How low can the lattice energy of rigid-ion Na₃OF be, over all crystal structures?

Ions are modelled as classical hard spheres with central point charges: Na⁺ of radius 1 Å, O²⁻ of radius 1.4 Å and F⁻ of radius 1.35 Å. Two ions that don't overlap have the energy Z_i Z_j/r, with r in Å, so the unit is e²/(4πε₀ Å), about 14.4 eV. The radii only define a model, which needn't reproduce a real compound. Bound E₀, the infimum of the Ewald energy per formula unit over all periodic arrangements with the composition Na₃OF, at any density and with any cell.

Bounds are rounded outwards (lower ones down, upper ones up), and the separate crystals' energies up. Gaps come from the printed bounds, as does the final percentage saved, which is rounded up.

Onsager spreads each charge over its ion's surface. By Newton's theorem no pair energy changes, and the total with the self-energies Z²/(2R) is a nonnegative field energy. So E₀ ≥ −(3/1 + 4/1.4 + 1/1.35)/2 ≈ −(3 + 2.8571 + 0.7407)/2 ≥ −3.299. Shells of like sign may overlap, since that only lowers their repulsion. So the cations' shells can grow by δ if the anions' shrink by δ. The best δ solves 3/(1 + δ)² = 4/(1.4 − δ)² + 1/(1.35 − δ)², and δ = 0.04 gives E₀ ≥ −(3/1.04 + 4/1.36 + 1/1.31)/2 ≈ −(2.8846 + 2.9412 + 0.7634)/2 ≥ −3.295.

The contact distances are Na–Na 2, Na–O 2.4, Na–F 2.35, O–O 2.8, O–F 2.75, F–F 2.7, and the radius ratios are 0.71 and 0.74. Each structure type (or its antitype) below has its free parameters tuned within a range and is shrunk until ions touch. Only the nearest shells are listed.
type | O around Na | F around Na | touching, to 0.5% | volume (Å³) | E, at most
ilmenite (c/a = 2.5) | 2 at 2.40, 1 at 3.97 | 2 at 2.35, 2 at 4.08–4.10 | Na–O, Na–F | 81.5 | −2.7169
tilted perovskite (c/a = 2.51) | 2 at 2.40, 2 at 4.54 | 1 at 2.35, 2 at 3.32 | Na–O, Na–F | 92.0 | −2.6867
cubic perovskite | 2 at 2.40, 8 at 5.37 | 4 at 3.39, 8 at 5.88 | Na–O | 111 | −2.5786
BaNiO₃ (c/a = 1) | 2 at 2.40, 2 at 5.36 | 2 at 3.40, 2 at 4.04 | Na–O | 135 | −2.4818
The first is R-3 (hexagonal axes) with a = 6.087 and c/a = 2.504, O at (0, 0, 0.359), F at (0, 0, 0.146), Na at (0.29, 0.01, 0.25). Separate crystals, Na₂O (fluorite type, −2.09949) + NaF (CsCl type, −0.75007), give −2.8495, which is lower.
The ilmenite type lies 0.5781 above the better smearing bound. No shells overlap in it, so all of that is field energy.

More generally, replace each pair energy by a smooth h_ij(r) that is no larger beyond contact. If the matrix of Fourier transforms ĥ_ij(k) is positive semidefinite, the sum of h over all pairs and self-pairs is a sum of squares over k, so E₀ ≥ −[3h_NaNa(0) + h_OO(0) + h_FF(0)]/2. A semidefinite program takes h_ij as a Gaussian-smoothed pair energy plus a polynomial in r² times a Gaussian, and interval arithmetic verifies it. Its dual is the relaxed optimum, a set of neighbour shells (uncertified, and counted only above 0.02 neighbours) that no crystal need have. Gaps are relative to the best lattice energy found.
method | O touching Na | F touching Na | h_NaNa(0), h_OO(0), h_FF(0) | lower bound | gap | seconds (per Gaussian width)
ionic radii | – | – | 1.000, 2.857, 0.741 | −3.299 | 16% | –
shifted radii | – | – | 0.962, 2.941, 0.763 | −3.295 | 16% | –
degree 3 | 4.15 | 2.22 | 0.833, 2.774, 0.722 | −2.998 | 5.2% | 0.5
degree 7 | 3.86 | 2 | 0.84064, 2.68021, 0.69543 | −2.9488 | 3.5% | 0.6
degree 15 | 3.83 | 1.97 | 0.8424, 2.6685, 0.6924 | −2.9441 | 3.3% | 1.2
degree 23 | 3.82 | 1.97 | 0.8423, 2.6685, 0.6924 | −2.9439 | 3.3% | 2.5
So −2.9439 ≤ E₀ ≤ −2.8495.

nearest shells | relaxed optimum | ilmenite type
Na around Na | 9.32 at 2.76, 18 at 4.26 | 2 at 3.01, 1 at 3.06
O around Na | 3.82 at 2.40, 10.5 at 4.55 | 2 at 2.40, 1 at 3.97
F around Na | 1.97 at 2.35, 5.4 at 4.49 | 2 at 2.35, 2 at 4.08–4.10
O around O | 8.52 at 3.46, 6.47 at 4.86 | 3 at 3.60, 1 at 4.30
F around O | 5.85 at 3.40, 3.03 at 4.80 | 1 at 3.25, 3 at 3.96
F around F | 0.27 at 3.34, 2.34 at 4.73 | 3 at 3.57, 1 at 4.45
Without the hard cores between like charges, the gap grows by less than a hundredth of itself.

So forming Na₃OF from the separate crystals above can save at most 3.4% of their lattice energy.